Two-mode Dicke model of 20 + 5 qubits

Qubits with Pauli matrices X, Y, Z form groups of N = 20 and 5, and Σₛ sums over group s. They couple to two untruncated modes through q = a + a†, q′ = b + b† and yₛ = ΣₛXᵢ/√Nₛ. In units of a's quantum,
H = a†a + 4b†b + 0.75Σ₁Zᵢ + 2Σ₂Zᵢ + 0.6qy₁ + 0.3qy₂ − 0.6q′y₁ + 0.2q′y₂.
Enclose the ground energy E over all spin sectors, and ⟨q²⟩.

Bounds are rounded outwards (lower ones down, upper ones up), and product states' energies are rounded up. Gaps come from the printed numbers.

With |A|² = A†A, a†a = |a − a†|²/4 + q²/4 − 1/2, so the commuting coordinates x = (q, q′, y₁, y₂) have the potential xᵀKx/4, with K = [1, 0, 1.2, 0.6; 0, 4, −1.2, 0.4; 1.2, −1.2, 0, 0; 0.6, 0.4, 0, 0]. The qubits' splittings are Δ = 1.5, 4. If each group were an oscillator (Holstein–Primakoff), the squared frequencies would be the eigenvalues of diag(1, 4, 1.5, 4)(K + diag(0, 0, 1.5, 4)), so z⁴ − 35.25z³ + 347.45z² − 653.4z − 138.24 = 0 and z ≈ −0.192, 2.72, 14.8, 17.9. A negative root means that ⟨X⟩ = 0 is unstable at large N, so there is no estimate. A product state with ⟨X⟩ = 0.613, 0.2, and each mode in its best Gaussian state, gives E ≤ −25.418. Ritz's method on 18240 permutation-symmetric states about ⟨X⟩ = 0 gives E ≤ −25.628, a gain of C ≈ 0.210.

From below, subtract |A|²/4 for one operator A on each mode and each qubit, as if the ground state were a Gaussian in x.
For a: A = (a − a†) + 0.668q + 0.028q′ + 0.781y₁ + 0.131y₂. Its commutator leaves (0.668 − 1)/2 = −0.166.
For b: A = 2(b − b†) + 0.056q + 1.984q′ − 0.5y₁ + 0.1y₂. Its commutator leaves (3.968 − 4)/2 = −0.016.
For a qubit of group 1: A = −icY + 1.38(X − y₁/√20) + (0.696q − 0.222q′ + 1.021y₁ − 0.009y₂)/√20. Its own X has the weight 1.38 + (1.021 − 1.38)/20 = 1.36205, so c = 1.5/1.36205 ≈ 1.1013 makes the commutator supply 0.75Z. In the sum over the group, Σ(X − y/√N)² = N − y² and its cross terms cancel, so the group costs 20(c² + 1.38²)/4 ≤ 15.587.
For a qubit of group 2: A = −icY + 2.023(X − y₂/√5) + (0.254q + 0.097q′ − 0.021y₁ + 2.015y₂)/√5. Its own X has the weight 2.023 + (2.015 − 2.023)/5 = 2.0214, so c = 4/2.0214 ≈ 1.9788, and the cost is 5(c² + 2.023²)/4 ≤ 10.011.
Let W's rows be the linear forms in x that end each A. What is left of K is
K + diag(0, 0, 1.38², 2.023²) − WᵀW = [0.001708, 0.000066, 0.00101, 0.001346; 0.000066, 0.004267, −0.001169, 0.000479; 0.00101, −0.001169, 0.001557, −0.000807; 0.001346, 0.000479, −0.000807, 0.005062].
That is positive semidefinite, with the nonzero pivots 0.0017, 0.0043, 6.2e-4, 4.0e-4, so E ≥ −0.166 − 0.016 − 15.587 − 10.011 = −25.78.

With more digits, and with parts of W left out:
restriction | lower bound | gap/C | time
no x in the modes' A (adiabatic) | −27.919 | 11 | 10 ms
W diagonal | −28.452 | 13 | 10 ms
no q or q′ in the qubits' A | −26.115 | 2.3 | 10 ms
no y in the modes' A | −26.099 | 2.2 | 10 ms
no restriction | −25.775 | 0.70 | 10 ms

Re-optimized squares give H + 0.05q² ≥ −25.376 and H − 0.05q² ≥ −26.835. Subtracting E ≤ −25.628 and dividing shows 5.04 ≤ ⟨q²⟩ ≤ 24.14 in the ground state, where a's vacuum has 1.

With one thing changed, and C taken afresh in each row:
change | product state's ⟨X⟩ | its energy | oscillator estimate | E | gap/C
mode–qubit couplings × 0.25 | 0, 0 | −25.0000000 | −25.0148562 | [−25.0148474, −25.0148432] | 2.8e-4
× 0.5 | 0, 0 | −25.000000 | −25.064163 | [−25.063952, −25.063863] | 0.0014
× 0.75 | 0, 0 | −25.0000 | −25.1742 | [−25.1717, −25.1702] | 0.0088
× 1.5 | 0.943, 0.612 | −35.224 | unstable | [−35.466, −35.282] | 3.2
× 2 | 0.983, 0.834 | −54.287 | unstable | [−54.457, −54.314] | 5.3
each N × 4 | 0.613, 0.2 | −101.675 | unstable | [−102.038, −101.853] | 1.0
each N × 20 | 0.613, 0.2 | −508.378 | unstable | [−508.742, −508.553] | 1.1